The best order of 5 unequal ions in a linear harmonic trap

5 classical particles move on the x axis: 1 of kind A (charge q = 1, trap energy 0.5x²), 2 of kind B (charge q = 2, trap energy x²) and 2 of kind C (charge q = 9, trap energy 4.5x²). A pair at distance r adds qq′/r. Find the order in the ground state, and enclose its energy E₀.

Bounds, including the cost of other orders, are rounded outwards (lower ones down, upper ones up), and the closest rival's energy down and its slack up. Percentages come from the printed bounds.

Clusters first. Write each trap energy as kx²/2. The k total 23, so Lagrange's identity bounds the trap energy below by Σ_pairs kk′r²/46, and each pair can be minimized alone.
pair | number | energy | best r | minimum
AB | 2 | (1/23)r² + 2/r | 2.844 | 1.0549
AC | 2 | (9/46)r² + 9/r | 2.844 | 4.7471
BB | 1 | (2/23)r² + 4/r | 2.844 | 2.1098
BC | 4 | (9/23)r² + 18/r | 2.844 | 9.4941
CC | 1 | (81/46)r² + 81/r | 2.844 | 42.7235
So E₀ ≥ 94.41. The sum of a triple's three such pair energies has the minimum (certified as below) ABB 4.636 (×1), ACB 15.900 (×4), ACC 54.355 (×1), BCB 22.252 (×2), BCC 65.813 (×2). Each pair lies in 3 triples, and dividing the total by 3 gives E₀ ≥ 99.57. The 5 clusters of 4, divided by 3, give 104.30.

In a fixed order each pair energy is convex in x′ − x, so it lies above its tangent at trial positions, a constant force qq′/r². The particles then decouple. With G the net force on one from the others, minimizing kx²/2 − Gx gives E ≥ E_trial − Σ (kx − G)²/(2k) for that whole order. Take ABCCB at −3.7, −2.7, −1, 1.3, 3.2. For each later particle, a row gives the distance, the pair energy and the force on that particle.
A₁ | 1, 2, 2 | 2.7, 3.333, 1.235 | 5, 1.8, 0.36 | 6.9, 0.29, 0.042
B₂ | 1.7, 10.588, 6.228 | 4, 4.5, 1.125 | 5.9, 0.678, 0.115
C₃ | 2.3, 35.217, 15.312 | 4.2, 4.286, 1.02
C₄ | 1.9, 9.474, 4.986
particle | G | kx | slack
A₁ | −3.637 | −3.7 | 0.0020
B₂ | −5.468 | −5.4 | 0.0012
C₃ | −8.869 | −9 | 0.00095
C₄ | 11.811 | 11.7 | 0.00068
B₅ | 6.163 | 6.4 | 0.014
The rows' pair energies sum to 7.423 + 15.766 + 39.503 + 9.474, and the trap adds 36.480. The minimum for ABCCB is therefore in [108.627, 108.647].

trial for ABCCB | lower | upper | gap/E₀
equal spacing 1.7 from −4, matched to the equilibrium | 81 | 115 | 31%
equilibrium rounded to 0.1 | 108.627 | 108.647 | 0.018%
equilibrium rounded to 0.01 | 108.6410 | 108.6424 | 0.0013%
equilibrium rounded to 0.001 | 108.641982 | 108.642056 | 6.8×10⁻⁵%
Measured from the final upper bound, the cluster bounds leave 13%, 8.4% and 4.0%.

The closest rival, BACCB, taken at −3.34, −2.45, −0.99, 1.3, 3.17, has the unbalanced forces −0.035, 0.049, −0.094, 0.075, 0.005, so it can't go below its energy less its slack, 108.865 − 0.003 = 108.862. Certifying all 16 orders (up to reflection) at their equilibria, in interval arithmetic, took 0.02 s.
rank | order | spacings | E, at least
1 | ABCCB | 0.99, 1.70, 2.30, 1.87 | 108.642043
2 | BACCB | 0.89, 1.46, 2.29, 1.87 | 108.865
3 | ACCBB | 1.80, 2.30, 1.61, 1.07 | 109.175
4 | BCACB | 1.86, 1.34, 1.34, 1.86 | 109.455
5 | ACBCB | 1.79, 1.51, 1.50, 1.85 | 110.08
6 | ABBCC | 0.94, 0.96, 1.54, 2.33 | 110.57
7 | BBCAC | 1.06, 1.60, 1.33, 1.36 | 110.81
8 | BABCC | 0.82, 0.76, 1.53, 2.32 | 110.91
9 | ABCBC | 0.98, 1.69, 1.49, 1.53 | 110.91
10 | BBACC | 1.02, 0.75, 1.31, 2.32 | 110.93
11 | BACBC | 0.89, 1.44, 1.49, 1.53 | 111.14
12 | BCBAC | 1.84, 1.44, 0.69, 1.27 | 112.24
13 | BCABC | 1.84, 1.24, 0.68, 1.47 | 112.25
14 | ACBBC | 1.78, 1.44, 0.82, 1.46 | 112.95
15 | CABBC | 1.23, 0.65, 0.78, 1.43 | 115.32
16 | CBABC | 1.42, 0.63, 0.63, 1.42 | 115.46
The first equilibrium's energy is at most 108.642044. So 108.642043 ≤ E₀ ≤ 108.642044, and the ground state is ABCCB. Any inequivalent order costs at least 0.22 more, about 0.20% of E₀.